Sum-rule bounds on the polarizability of GeF₂

GeF₂ lies in the yz plane, with z pointing from Ge along the bisector of its two equal bonds. It has Ge–F = 1.76 Å and ∠FGeF = 97°. Ĥ is the Coulomb Hamiltonian of 8 electrons (42 more are frozen) in 8 orbitals: 4b₁² 2a₂² 7b₂² 12a₁² of Hartree–Fock (RHF) in aug-cc-pVDZ, and the 4 virtual combinations spanning their coupled response to an electric field along y. Its rounded integrals define a finite-basis problem, not the continuum one. Energies are in Eh, with totals counted from E(RHF) = −2274.320 Eh. The Fock levels are 4b₁ −0.641 (92% on F), 2a₂ −0.619 (100% on F), 7b₂ −0.609 (100% on F), 12a₁ −0.438 (77% on Ge), v₁ 0.102, v₂ 0.304, v₃ 0.362 and v₄ 0.705. Percentages are uncertified weights of orbitals on sets of like atoms and, below, of vectors in excitations i → a of the RHF determinant (only the largest are listed).

ψ is the lowest of 468 ¹A₁ states (in C₂v). An excited state n, at ω above it, has strength s = |⟨n|Y|ψ⟩|², where Y sums the electrons' coordinates. Bound α_yy = 2Σs/ω in atomic units, from the sums m_k = Σsωᵏ, which are expectation values in ψ, and a sharp floor under ω. Bounds are rounded outwards. Widths are taken from the printed bounds; other table entries, intermediate steps and diagnostics use unrounded values.

Y takes ψ into 432 excited ¹B₂ states, as 52% 12a₁ → v₁, 26% 7b₂ → v₃ and 16% 2a₂ → v₂. The lowest (99% 12a₁ → v₁) has ω ≥ Δ = 0.338. Both ψ and Δ come from an untimed diagonalization, and are then verified. The sums are m₀ = 5.52145, m₁ = 2.93939, m₂ = 1.81444 and m₃ = 1.34679. Putting every ω at Δ gives Unsöld's α_yy ≤ 2m₀/Δ = 11.043/0.338 ≈ 32.7. The mean is a₁ = m₁/m₀ = 0.53236, so by convexity α_yy ≥ 11.043/0.53236 ≈ 20.7. With the variance b₁² = m₂/m₀ − a₁² ≈ 0.04521, the worst case is a 2×2 matrix with elements a₁, b₁ and a* that has one level at Δ. That needs a* = 0.338 + 0.04521/(0.53236 − 0.338) ≈ 0.5706, so α_yy ≤ 11.043/(0.53236 − 0.04521/0.5706) ≈ 24.4. From m₃ the true element is a₂ ≈ 0.9933, and 11.043/(0.53236 − 0.04521/0.9933) ≈ 22.6 is a lower bound again. In general the sums through m_2k fix k Lanczos steps, and α_yy = 2m₀/(a₁ − b₁²/(a₂ − b₂²/…)). As the derivatives of 1/ω alternate in sign, this is too low when cut off after a_k (Gauss), and too high when closed by the a* that puts a pole at Δ (Radau):
k | a_k | b_k | a* | α_yy ≥ | ≤ | width/middle
1 | 0.5324 | 0.2126 | 0.5706 | 20.7 | 24.4 | 16%
2 | 0.9933 | 0.7973 | 1.842 | 22.6 | 23.9 | 5.6%
3 | 2.161 | 0.6005 | 1.467 | 23.61 | 23.80 | 0.80%
4 | 1.973 | 0.9808 | 2.240 | 23.744 | 23.788 | 0.19%
5 | 2.677 | 0.7865 | 1.754 | 23.7789 | 23.7859 | 0.029%

The 5 steps take 1 ms. At k = 2, Gauss puts the rounded strengths 4.790 at 0.449 and 0.732 at 1.076, and Radau 2.667 at 0.338, 2.834 at 0.702 and 0.021 at 2.327. The uncertified spectrum's main lines are 2.57 at 0.339 (99% 12a₁ → v₁), 0.518 at 0.622 (89% 2a₂ → v₂) and 2.25 at 0.682 (93% 7b₂ → v₃). Radau's pole at Δ gives 66% of its bound, and the real level 64% of α_yy. The upper side has 7.3% of the unrounded slack. The oscillator strengths sum to 2m₁ = 5.88, against 8 active electrons.

For comparison, coupled Hartree–Fock with all electrons and all of aug-cc-pVDZ gives α_yy = 29.6 (uncertified). At a frequency ν < 0.338, 2/ω becomes 1/(ω − ν) + 1/(ω + ν). At k = 5, the ν² coefficient of α_yy lies in [150.80, 151.45], and α_yy(ν) in:
ν | k = 1 | k = 2 | k = 5
0.1 | [21.5, 26.2] | [23.8, 25.6] | [25.416, 25.432]
0.2 | [24.1, 34.5] | [28.0, 33.1] | [32.678, 32.772]
0.3 | [30.3, 91.7] | [39.9, 84.3] | [79.1, 82.1]